A sum of squares for a Heisenberg magnet on a tetrahedron

Site i has spin sᵢ and spin vector Sᵢ (ħ = 1). Enclose the lowest eigenvalue E₀ of
  H = −S₁·S₂ + 3S₁·S₃ + 3S₁·S₄ + 2S₂·S₃ + 3S₂·S₄ − S₃·S₄, with all spins 1/2

Bounds are rounded outwards (lower ones down, upper ones up). Percentages come from the rounded numbers as printed.

The aim is to write the energy as a constant plus squares A†A, whose means cannot be negative. Write [i j] for 4Sᵢ·Sⱼ. For spins ½, [i j]² = 3 − 2[i j] and [i j][j k] + [j k][i j] = 2[i k]. H is unchanged by the site permutation (1 4)(2 3). Average the ground state over the group that this generates, and write ≃ between operators that then have equal means. Let K = 4H ≃ −2[1 2] + 6[1 3] + 3[1 4] + 2[2 3], and take
  A₁ = 4 + [1 3] + [1 4]
    A₁² = 22 + 6[1 3] + 6[1 4] + 2[3 4] ≃ 22 + 6[1 3] + 6[1 4] + 2[1 2]
  A₂ = 5 + 3[1 4] + 2[2 4] + 5[3 4]
    A₂² = 139 + 12[1 4] + 12[2 4] + 12[1 2] + 30[1 3] + 20[2 3] ≃ 139 + 12[1 4] + 42[1 3] + 12[1 2] + 20[2 3]
Let W = 3A₁² + A₂², and compare it with the energy term by term:
operator | coefficient in W | in 10K
[1 2] | 3·2 + 12 = 18 | −20
[1 3] | 3·6 + 42 = 60 | 60
[1 4] | 3·6 + 12 = 30 | 30
[2 3] | 20 | 20
1 | 3·22 + 139 = 205 | 0
So 10K ≃ W − 205 − 38[1 2]. As ⟨W⟩ ≥ 0 and each bracket is −3 or 1, 4E₀ ≥ (−205 − 38)/10 = −243/10 = −24.3.

For an upper bound, take 5a + 4b, where a = (1,3)(2,4), b = (1,4)(2,3) are products of singlets (↑↓ − ↓↑)/√2. Between two of them, Sᵢ·Sⱼ is −3/4 or 3/4 times the overlap if their bonds link i to j in an odd or even number of steps, and otherwise 0. So
  ⟨a|H|a⟩ = (3/4)(−3 − 3) = −9/2
  ⟨a|b⟩ = 1/2, ⟨a|H|b⟩ = (3/8)(−1 − 3 − 3 − 2 − 3 − 1) = −39/8
  ⟨b|H|b⟩ = (3/4)(−3 − 2) = −15/4
and ⟨H⟩ = [25·(−9/2) + 40·(−39/8) + 16·(−15/4)]/[25 + 40·(1/2) + 16] = −735/122 ≤ −6.0245.

Hence −6.075 ≤ E₀ ≤ −6.0245, a gap of 0.84% of the trial energy's depth below the spectrum's mean (at 0). Numerically (uncertified) E₀ ≈ −6.0249, so the lower bound has over 99% of the slack.